The monomer–dimer gas on the bilayer trellis lattice with two types of bond

The infinite bilayer trellis lattice has sites A, B, C and D in each cell (r₁,r₂). With a bare letter meaning cell 0, the bonds of type 1 are the translates of A–A(1,0), A–C, A–C(−1,0), A–C(0,−1), B–B(1,0), B–D, B–D(−1,0), B–D(0,−1), C–C(1,0) and D–D(1,0); those of type 2 are the translates of A–B and C–D. Dimers cover bonds, no two sharing a site, with activity 2z on type 1 and z on type 2, where z = 1. Bound the pressure p = lim (ln Z)/N per site.

Bounds are rounded outwards (lower ones down, upper ones up). Gaps and percentages come from the printed numbers.

By Heilmann–Lieb the matching polynomial's roots are real, with squares x ≤ 4×10 = 40, as a path continues along bonds of total weight at most 10. So p is the mean of g(x) = ½ ln(1 + x), whose derivatives alternate in sign. By Godsil, ⟨xᵏ⟩ counts closed walks of length 2k on the tree of self-avoiding paths, each outward step weighted by its activity over z.

From any site, the paths of 1, 2, … steps weigh 11, 100, 862, 7280, 61040, and the closed walks of 2, 4, … steps 11, 11² + 5×2×9 + 10 = 221, 11³ + 2×11×100 + 5×2×9² + 10² + 862 = 5303, then 138713 and 3819171.
With four rings of 3 bonds per cell, of total weight 32, the mean first departs from that on the tree of all non-reversing paths at k = 3: 5351 − 6×32/4 = 5303.

For k = 0, 1, …, the moments mₖ = ⟨xᵏ⟩ begin 1, 11, 221, 5303, 138713, 3819171, 108793013, 3175182735. The means of (40 − x)xᵏ begin 29, 219, 3537, 73407, 1729349, 43973827.

A Gauss, Radau or Lobatto rule replaces the spectrum by a few weighted nodes with the same moments up to order K, fixing none, one or both ends of x's range as nodes. The others are the roots of a polynomial that is orthogonal under the weight which vanishes at those ends. The rule integrates a Hermite interpolant of g, whose remainder has one sign, so rules with a node at 0 give lower bounds and the others upper bounds.
K = 1: Lobatto gives (29/40) g(0) + (11/40) g(40), so p ≥ 0.510.
   Gauss gives g(11), so p ≤ 1.243.
K = 2: Radau gives (100/221) g(0) + (121/221) g(221/11), so p ≥ 0.834.
   Radau gives (841/941) g(219/29) + (100/941) g(40) ≈ 0.9590 + 0.1973, so p ≤ 1.157.
K = 3: Lobatto gives 0.3860 g(0) + 0.5686 g(1179/73) + 0.04543 g(40) ≈ 0 + 0.808 + 0.084, so p ≥ 0.892.
   Gauss, from the roots of 25x² − 718x + 2373, gives 0.65925 g(3.811) + 0.34075 g(24.91) ≈ 0.518 + 0.555, so p ≤ 1.073.
K = 4: Radau, from the roots of 791x² − 29490x + 211147, gives 0.2916 g(0) + 0.47708 g(9.6661) + 0.2313 g(27.62) ≈ 0 + 0.5646 + 0.3879, so p ≥ 0.952.
   Radau, from the roots of 123x² − 3050x + 8031, gives 0.5938 g(2.995) + 0.38612 g(21.802) + 0.02009 g(40) ≈ 0.4112 + 0.6037 + 0.0373, so p ≤ 1.053.
K = 5: Lobatto, from the roots of 297147x² − 9923906x + 60676647, gives 0.2626 g(0) + 0.4524 g(8.059) + 0.276057 g(25.3385) + 0.008988 g(40) ≈ 0 + 0.498 + 0.451 + 0.017, so p ≥ 0.966.
   Gauss, from the roots of 5772x³ − 264605x² + 2959922x − 4690353, gives 0.4776 g(1.891) + 0.3560 g(14.68) + 0.1664 g(29.27) ≈ 0.254 + 0.490 + 0.284, so p ≤ 1.028.

Gaps are relative to the last row's midpoint, p ≈ 1.00, and K = 9 is skipped.
K | p ≥ | p ≤ | gap/p
6 | 0.984 | 1.021 | 3.7%
7 | 0.988 | 1.012 | 2.4%
8 | 0.994 | 1.010 | 1.6%
10 | 0.9987 | 1.0048 | 0.61%
11 | 0.9993 | 1.0033 | 0.40%
These rules and 11 exact moments took 1 s. The Mayer series begins 11/2 − 221/4 + 5303/6 − 138713/8 ≈ −16505, with growing terms. Over a range of z, K = 8 gives:
z | p ≥ | p ≤
1/4 | 0.53954 | 0.54022
1/2 | 0.7526 | 0.7567
1 | 0.994 | 1.010
2 | 1.256 | 1.293
4 | 1.530 | 1.601
10 | 1.902 | 2.033

The covered share of the sites is ρ = ⟨zx/(1 + zx)⟩. Its derivatives in x alternate too, and the rules without the top node are Padé approximants. These are the first few.
ρ ≤ 11z/(1 + 11z) ≤ 0.9167
ρ ≥ 121z/(11 + 221z) ≥ 0.5215
ρ ≤ (275z + 2373z²)/(25 + 718z + 2373z²) ≤ 0.8499
ρ ≥ (8701z + 149579z²)/(791 + 29490z + 211147z²) ≥ 0.6555
ρ ≤ (63492z + 1635043z² + 4690353z³)/(5772 + 264605z + 2959922z² + 4690353z³) ≤ 0.8067
K = 11 gives 0.744 ≤ ρ ≤ 0.761. The Bethe approximation, which ignores rings, gives p ≈ 1.0044, and that lies 0.11% of p above the upper bound.